Anticommuting sets for a compass model in a field on an infinite decorated chain of three sites per cell

Each site has a spin ½ with Pauli matrices X, Y, Z, and a string is a product of these. H is the sum of h over all shifts of the site numbers by multiples of 3. Enclose the ground-state energy per cell, e₀, for
  (a) h = −2X₁X₂ − 2Z₁Z₄ − 2Y₁Y₅ − 2X₂X₃ − 3Z₂Z₅ − X₁ − 2X₂ − 2X₃
  (b) h = −4Y₁Y₂ − 4X₁X₄ − 4Z₁Z₅ − 4X₂X₃ − 4Z₂Z₅ − X₁ − X₂ − X₃
  (c) h = −3X₁X₂ − 3Z₁Z₄ − 3Y₁Y₅ − 3X₂X₃ − 3Z₂Z₅ − X₁ − X₂ − X₃

Bounds are rounded outwards (lower ones down, upper ones up). Percentages come from the rounded numbers as printed.

(a) Giving each term its own lowest eigenvalue, e₀ ≥ −16. After averaging the state over shifts, a string and its shifts have the same mean. These terms anticommute:
  X₁X₂ with Z₁Z₄, Y₁Y₅, Z₂Z₅
  Z₁Z₄ with Y₁Y₅, X₁, X₄X₅, Y₄Y₈, X₄
  Y₁Y₅ with Z₂Z₅, X₁, X₄X₅, X₅X₆, Z₅Z₈, X₅
  X₂X₃ with Z₂Z₅
  Z₂Z₅ with X₂, X₄X₅, X₅X₆, X₅
A sum Σ aP of mutually anticommuting strings squares to Σ a², so it is at least −√(Σ a²). Splitting the terms into such groups,
  −2X₁X₂ − 2Z₁Z₄ ≥ −√(4 + 4) = −2√2
  −3Z₂Z₅ − 2Y₁Y₅ − 2X₅X₆ ≥ −√(9 + 4 + 4) = −√17
  −X₁ − 2X₂ − 2X₃ ≥ −5 (term by term)
and e₀ ≥ −5 − 2√2 − √17 ≥ −11.9516.

Putting a = ⟨P⟩ gives Σ⟨P⟩² ≤ 1 on any such set. These inequalities can be added with weights, even where the sets overlap. The weighted sets
  3 × {X₃}
  4 × {X₁X₂, Z₁Z₄, Y₁Y₅}
  2 × {Z₁Z₄, Y₁Y₅, X₁}
  4 × {Y₁Y₅, Z₂Z₅, X₅}
  4 × {Y₁Y₅, Z₂Z₅, X₅X₆}
add up to 4⟨X₁X₂⟩² + 6⟨Z₁Z₄⟩² + 14⟨Y₁Y₅⟩² + 4⟨X₂X₃⟩² + 8⟨Z₂Z₅⟩² + 2⟨X₁⟩² + 4⟨X₂⟩² + 3⟨X₃⟩² ≤ 17. By Cauchy–Schwarz, with each squared coupling divided by its coefficient in that sum,
  ⟨h⟩² ≤ 17·(4/4 + 4/6 + 4/14 + 4/4 + 9/8 + 1/2 + 4/4 + 4/3) = 6579/56,
so e₀ ≥ −10.8390.

For an upper bound, take these blocks side by side (unnormalized, with Z = 1 on ↑), repeated every three sites:
  6|↑↑⟩ + 4|↑↓⟩ + 3|↓↑⟩ + |↓↓⟩ on sites 1 and 5, with ⟨X₁⟩ = 22/31, ⟨Z₁⟩ = 21/31, ⟨X₅⟩ = 27/31, ⟨Z₅⟩ = 14/31, ⟨Y₁Y₅⟩ = 6/31
  |↑⟩ + |↓⟩ on site 3, with ⟨X₃⟩ = 1
A term's mean is the product of its parts' means in the blocks. This gives ⟨h⟩ = −2·(22/31)·(27/31) − 2·(21/31)·(21/31) − 2·(6/31) − 2·(27/31) − 3·(14/31)·(14/31) − 22/31 − 2·(27/31) − 2 = −8982/961 ≤ −9.3465.

Hence −10.8390 ≤ e₀ ≤ −9.3465, a gap of 16% of the trial energy's depth below the spectrum's mean (at 0). A ring of 12 sites gives −10.031 (uncertified).

(b) Term by term, e₀ ≥ −23. These terms anticommute:
  Y₁Y₂ with X₁X₄, Z₁Z₅, X₂X₃, Z₂Z₅, X₁, X₂
  X₁X₄ with Z₁Z₅, Y₄Y₅, Z₄Z₈
  Z₁Z₅ with X₁, Y₄Y₅, X₅X₆, X₅
  X₂X₃ with Z₂Z₅
  Z₂Z₅ with X₂, Y₄Y₅, X₅X₆, X₅
Grouping the terms,
  −4Y₁Y₂ − 4X₂X₃ − 4Z₂Z₅ ≥ −√(16 + 16 + 16) = −4√3
  −4X₁X₄ − 4Z₁Z₅ ≥ −√(16 + 16) = −4√2
  −X₁ − X₂ − X₃ ≥ −3 (term by term)
and e₀ ≥ −3 − 4√2 − 4√3 ≥ −15.5851.

The weighted sets
  2 × {X₃}
  11 × {Y₁Y₂, X₁X₄, Z₁Z₅}
  3 × {Y₁Y₂, Z₁Z₅, X₁}
  11 × {Y₁Y₂, X₂X₃, Z₂Z₅}
  3 × {Y₁Y₂, Z₂Z₅, X₂}
add up to 28⟨Y₁Y₂⟩² + 11⟨X₁X₄⟩² + 14⟨Z₁Z₅⟩² + 11⟨X₂X₃⟩² + 14⟨Z₂Z₅⟩² + 3⟨X₁⟩² + 3⟨X₂⟩² + 2⟨X₃⟩² ≤ 30. By Cauchy–Schwarz,
  ⟨h⟩² ≤ 30·(16/28 + 16/11 + 16/14 + 16/11 + 16/14 + 1/3 + 1/3 + 1/2) = 16015/77,
so e₀ ≥ −14.4218.

For an upper bound, take these blocks side by side, repeated every three sites:
  3|↑↑⟩ + |↑↓⟩ + 2|↓↑⟩ on sites 1 and 2, with ⟨X₁⟩ = ⟨Z₂⟩ = 6/7, ⟨Z₁⟩ = ⟨X₂⟩ = 3/7, ⟨Y₁Y₂⟩ = 2/7
  |↑⟩ + |↓⟩ on site 3, with ⟨X₃⟩ = 1
This gives ⟨h⟩ = −4·(2/7) − 4·(6/7)·(6/7) − 4·(3/7)·(6/7) − 4·(3/7) − 4·(6/7)·(6/7) − 6/7 − 3/7 − 1 = −612/49 ≤ −12.4897.

Hence −14.4218 ≤ e₀ ≤ −12.4897, a gap of 15% of the trial energy's depth below the spectrum's mean (at 0). A ring of 12 sites gives −12.967.

(c) Term by term, e₀ ≥ −18. These terms anticommute:
  X₁X₂ with Z₁Z₄, Y₁Y₅, Z₂Z₅
  Z₁Z₄ with Y₁Y₅, X₁, X₄X₅, Y₄Y₈, X₄
  Y₁Y₅ with Z₂Z₅, X₁, X₄X₅, X₅X₆, Z₅Z₈, X₅
  X₂X₃ with Z₂Z₅
  Z₂Z₅ with X₂, X₄X₅, X₅X₆, X₅
Grouping the terms,
  −3X₁X₂ − 3Z₁Z₄ ≥ −√(9 + 9) = −3√2
  −3Z₂Z₅ − 3Y₁Y₅ − 3X₅X₆ ≥ −√(9 + 9 + 9) = −3√3
  −X₁ − X₂ − X₃ ≥ −3 (term by term)
and e₀ ≥ −3 − 3√2 − 3√3 ≥ −12.4388.

The weighted sets
  2 × {X₃}
  8 × {X₁X₂, Z₁Z₄, Y₁Y₅}
  3 × {Z₁Z₄, Y₁Y₅, X₁}
  3 × {Y₁Y₅, Z₂Z₅, X₅}
  8 × {Y₁Y₅, Z₂Z₅, X₅X₆}
add up to 8⟨X₁X₂⟩² + 11⟨Z₁Z₄⟩² + 22⟨Y₁Y₅⟩² + 8⟨X₂X₃⟩² + 11⟨Z₂Z₅⟩² + 3⟨X₁⟩² + 3⟨X₂⟩² + 2⟨X₃⟩² ≤ 24. By Cauchy–Schwarz,
  ⟨h⟩² ≤ 24·(9/8 + 9/11 + 9/22 + 9/8 + 9/11 + 1/3 + 1/3 + 1/2) = 1442/11,
so e₀ ≥ −11.4495.

For an upper bound, take these blocks side by side, repeated every three sites:
  6|↑↑⟩ + 5|↑↓⟩ + 3|↓↑⟩ + |↓↓⟩ on sites 1 and 5, with ⟨X₁⟩ = 46/71, ⟨Z₁⟩ = 51/71, ⟨X₅⟩ = 66/71, ⟨Z₅⟩ = 19/71, ⟨Y₁Y₅⟩ = 18/71
  |↑⟩ + |↓⟩ on site 3, with ⟨X₃⟩ = 1
This gives ⟨h⟩ = −3·(46/71)·(66/71) − 3·(51/71)·(51/71) − 3·(18/71) − 3·(66/71) − 3·(19/71)·(19/71) − 46/71 − 66/71 − 1 ≤ −9.6962.

Hence −11.4495 ≤ e₀ ≤ −9.6962, a gap of 18% of the trial energy's depth below the spectrum's mean (at 0). A ring of 12 sites gives −10.435.